Building Bazley's bound for ¹A₁′, ³A₂″ and ³E′ in two electrons on six charges 5/4 (centred trigonal bipyramid, R = 1.5 bohr)

Two electrons move in the continuum around fixed point charges: X(2) and X(3) are the poles of a trigonal bipyramid and X(4), X(5) and X(6) its equator, all at a distance R from X(1) at its centre, where R = 1.5. In atomic units Ĥ = h₁ + h₂ + 1/r₁₂, with h = −∇²/2 − (5/4)/r_X(1) − (5/4)/r_X(2) − (5/4)/r_X(3) − (5/4)/r_X(4) − (5/4)/r_X(5) − (5/4)/r_X(6). Energies omit the Coulomb energy among the centres, 5·(25/16)/1.5 + 6·(25/16)/2.1213 + 3·(25/16)/2.5981 + (25/16)/3 ≈ 11.953. The point group is D3h, with X(1) at (0, 0, 0), X(2) at (0, 0, 1.50) and X(4) at (1.50, 0, 0) and the others placed by symmetry. In each of the sectors ¹A₁′ (totally symmetric), ³A₂″ (transforming like z) and ³E′ (transforming like x), the levels are E₀ ≤ E₁ ≤ …, with each multiplet counted once. Which configurations carry the lower bound on E₀?

Bounds are rounded outwards (lower ones down, upper ones up). Gaps and percentages come from the printed numbers.

The states of h below −1.37 are counted by the eigenvalues above 1 of its Birman–Schwinger kernel. Expanding that in 1224 Sturmians, with a bound on the rest, shows that eigenvalue number 27 is at most 0.957, so there are only 26: 6×a₁′ + 3×a₂″ + 5×e′ + 3×e″ + a₂′. Gaussian orbitals |i⟩ approximate those, and a₂″ + e′ + e″ more, marked °, allow for correlation. Bounds on their residuals prove h ≥ Σ eᵢ|i⟩⟨i| − 1.37(1 − P), where P projects on all 31. These are the main ones used below, with their radius about the centre of charge, their mean inverse distance from each kind of centre (which shows where they sit) and their e:

orbital | √⟨r²⟩ | ⟨1/r_X(1)⟩ | ⟨1/r_X(2)⟩ | ⟨1/r_X(4)⟩ | e
1a₁′ | 1.07 | 1.44 | 0.68 | 0.67 | −4.870
1a₂″ | 1.58 | 0.75 | 0.93 | 0.51 | −3.730
1e′ | 1.60 | 0.75 | 0.51 | 0.77 | −3.625
2a₁′ | 1.82 | 0.69 | 0.94 | 0.52 | −3.063
3a₁′ | 1.9 | 0.98 | 0.49 | 0.67 | −2.950
2e′ | 2.0 | 0.59 | 0.46 | 0.58 | −2.491
1e″ | 2.1 | 0.55 | 0.52 | 0.48 | −2.381
2a₂″ | 2.8 | 0.51 | 0.48 | 0.38 | −1.999
3e′ | 2.9 | 0.49 | 0.37 | 0.42 | −1.953
4a₂″° | 2.4 | 0.72 | 0.87 | 0.45 | −1.100

Without repulsion a configuration has its bare energy, the sum of its e. A state with an electron outside P is only known to lie above −4.870 − 1.37 = −6.240, a ceiling on every bound from these orbitals. Bazley's projection restores part of the repulsion: by Cauchy–Schwarz, 1/r₁₂ is at least the operator that is (Q r₁₂ Q)⁻¹ on a set Q of configurations and 0 elsewhere, so that replacement lowers every level. A bound is set either by an eigenvalue of the matrix inside Q or by something left outside. Q starts from the lowest configuration. Each later step adds the lowest one outside if that holds the bound down, and otherwise the one that gains most at that step. The first few give a certificate: with their bare energies D on a diagonal and a rounded matrix M ≥ Q r₁₂ Q, completing squares in D + M⁻¹ − x leaves as many negative ones as there are eigenvalues below x. That is done with the exact M⁻¹ and shown rounded, without terms under 0.0005, and rounding M and x can leave it a little below the table's row for the same configurations. The conclusions use each table's last row, and not these short certificates.

¹A₁′ has 6·7/2 (a₁′⊗a₁′) + 4·5/2 (a₂″⊗a₂″) + 6·7/2 (e′⊗e′) + 4·5/2 (e″⊗e″) + 1·2/2 (a₂′⊗a₂′) = 63 configurations. From above, 64 correlated Gaussians give −8.8836, which leaves 0.8564 to recover from bare (1a₁′)².

added to Q | its bare energy | bound set by | E₀ ≥ | recovered
(1a₁′)² | −4.870 − 4.870 = −9.740 | Q's matrix | −9.019 | 84.2%
1a₁′ 3a₁′ | −4.870 − 2.950 = −7.820 | Q's matrix | −8.985 | 88.2%
(1e′)² | −3.625 − 3.625 = −7.250 | Q's matrix | −8.974 | 89.4%
(1a₂″)² | −3.730 − 3.730 = −7.460 | Q's matrix | −8.964 | 90.6%
1a₁′ 2a₁′ | −4.870 − 3.063 = −7.933 | Q's matrix | −8.959 | 91.2%
1e′ 3e′ | −3.625 − 1.953 = −5.578 | Q's matrix | −8.955 | 91.7%
(3a₁′)² | −2.950 − 2.950 = −5.900 | Q's matrix | −8.951 | 92.1%
all 63 |  | Q's matrix | −8.931 | 94.5%

For the first three, with x = −8.976:

rows of M | rows of M⁻¹, to four decimals | diagonal of D + M⁻¹ − x
1.388  −0.419  0.273 | 0.7818  0.1517  −0.0792 | 0.0178
−0.419  1.932  −0.436 | 0.1517  0.5759  0.1127 | 1.7319
0.273  −0.436  1.861 | −0.0792  0.1127  0.5754 | 2.3014

The quadratic form is about 2.301(v₃ − 0.034v₁ + 0.049v₂)² + 1.726(v₂ + 0.090v₁)² + 0.0011v₁². Outside Q nothing is below 1a₁′ 2a₁′ at −7.933, so E₀ ≥ −8.976, against the table's −8.974.

³A₂″ has 6·4 (a₁′⊗a₂″) + 6·4 (e′⊗e″) = 48 configurations. From above, 64 correlated Gaussians give −8.0482, which leaves 0.5518 to recover from bare 1a₁′ 1a₂″.

added to Q | its bare energy | bound set by | E₀ ≥ | recovered
1a₁′ 1a₂″ | −4.870 − 3.730 = −8.600 | Q's matrix | −8.102 | 90.3%
1a₂″ 2a₁′ | −3.730 − 3.063 = −6.793 | Q's matrix | −8.090 | 92.4%
1a₂″ 3a₁′ | −3.730 − 2.950 = −6.680 | Q's matrix | −8.082 | 93.9%
1a₁′ 2a₂″ | −4.870 − 1.999 = −6.869 | Q's matrix | −8.076 | 95.0%
1e′ 1e″ | −3.625 − 2.381 = −6.006 | Q's matrix | −8.073 | 95.5%
2a₁′ 2a₂″ | −3.063 − 1.999 = −5.062 | Q's matrix | −8.071 | 95.9%
2a₁′ 4a₂″° | −3.063 − 1.100 = −4.163 | Q's matrix | −8.070 | 96.0%
all 48 |  | Q's matrix | −8.063 | 97.3%

For the first three, with x = −8.086:

rows of M | rows of M⁻¹, to four decimals | diagonal of D + M⁻¹ − x
2.02  −0.41  −0.31 | 0.5204  0.0752  0.0658 | 0.0064
−0.41  2.76  0.09 | 0.0752  0.3736  −0.0044 | 1.6666
−0.31  0.09  2.35 | 0.0658  −0.0044  0.4344 | 1.8404

The quadratic form is about 1.840(v₃ + 0.036v₁ − 0.002v₂)² + 1.667(v₂ + 0.045v₁)² + 0.0006v₁². Outside Q nothing is below 1a₁′ 2a₂″ at −6.869, so E₀ ≥ −8.086, against the table's −8.082.

³E′ has 6·6 (a₁′⊗e′) + 4·4 (a₂″⊗e″) + 6·5/2 (e′⊗e′) + 6·1 (e′⊗a₂′) + 4·3/2 (e″⊗e″) = 79 configurations. From above, 64 correlated Gaussians give −7.9381, which leaves 0.5569 to recover from bare 1a₁′ 1e′.

added to Q | its bare energy | bound set by | E₀ ≥ | recovered
1a₁′ 1e′ | −4.870 − 3.625 = −8.495 | Q's matrix | −7.993 | 90.1%
1e′ 3a₁′ | −3.625 − 2.950 = −6.575 | Q's matrix | −7.978 | 92.8%
1a₁′ 3e′ | −4.870 − 1.953 = −6.823 | Q's matrix | −7.971 | 94.1%
1e′ 2e′ | −3.625 − 2.491 = −6.116 | Q's matrix | −7.967 | 94.8%
3a₁′ 3e′ | −2.950 − 1.953 = −4.903 | Q's matrix | −7.965 | 95.2%
1a₂″ 1e″ | −3.730 − 2.381 = −6.111 | Q's matrix | −7.963 | 95.5%
2e′ 3e′ | −2.491 − 1.953 = −4.444 | Q's matrix | −7.963 | 95.5%
all 79 |  | Q's matrix | −7.956 | 96.8%

For the first three, with x = −7.972:

rows of M | rows of M⁻¹, to four decimals | diagonal of D + M⁻¹ − x
1.989  −0.431  −0.320 | 0.5305  0.0873  0.0549 | 0.0075
−0.431  2.541  0.123 | 0.0873  0.4087  −0.0077 | 1.8057
−0.320  0.123  2.896 | 0.0549  −0.0077  0.3517 | 1.5007

The quadratic form is about 1.806(v₂ + 0.048v₁ − 0.004v₃)² + 1.501(v₃ + 0.037v₁)² + 0.0013v₁². Outside Q nothing is below 1a₁′ 2e′ at −7.361, so E₀ ≥ −7.972, against the table's −7.971.

Taking out of the full Q every configuration with an orbital of one symmetry lowers the bounds by:

orbitals | ¹A₁′ | ³A₂″ | ³E′
a₁′ | 0.809 (to bare (1a₁′)²) | 0.537 (to bare 1a₁′ 1a₂″) | 0.539 (to bare 1a₁′ 1e′)
e′ | 0.025 | 0.005 | 0.539 (to bare 1a₁′ 1e′)
a₂″ | 0.015 | 0.537 (to bare 1a₁′ 1a₂″) | 0.003
e″ | 0.002 | 0.005 | 0.003
a₂′ | under 0.001 | unused | under 0.001

The full bounds took 45 s. In the vector that attains each (uncertified), the slack comes from the projected repulsion and from replacing h by e. Those two parts reach from the unrounded bound up to that vector's own true energy, and so need not add up to the gap to the Gaussians' upper bound. That gap is also given relative to the ionization energy (the ion's ground energy, from a separate trial function, less this level's upper bound: −4.868 + 8.883 = 4.015 for ¹A₁′, −4.868 + 8.048 = 3.180 for ³A₂″, −4.868 + 7.938 = 3.070 for ³E′).

sector | leading weights | true − projected repulsion | ⟨h₁ + h₂⟩ − bare | gap
¹A₁′ | (1a₁′)² 0.979, 1a₁′ 3a₁′ 0.011, (1e′)² 0.0027 | 0.8247 − 0.7665 = 0.0582 | 0.0033 | 0.0474 (1.2%)
³A₂″ | 1a₁′ 1a₂″ 0.993, 1a₂″ 2a₁′ 0.0028, 1a₁′ 2a₂″ 0.0016 | 0.5383 − 0.5247 = 0.0136 | 0.0025 | 0.0148 (0.47%)
³E′ | 1a₁′ 1e′ 0.994, 1e′ 3a₁′ 0.0029, 1a₁′ 3e′ 0.0015 | 0.5452 − 0.5279 = 0.0173 | 0.0031 | 0.0179 (0.58%)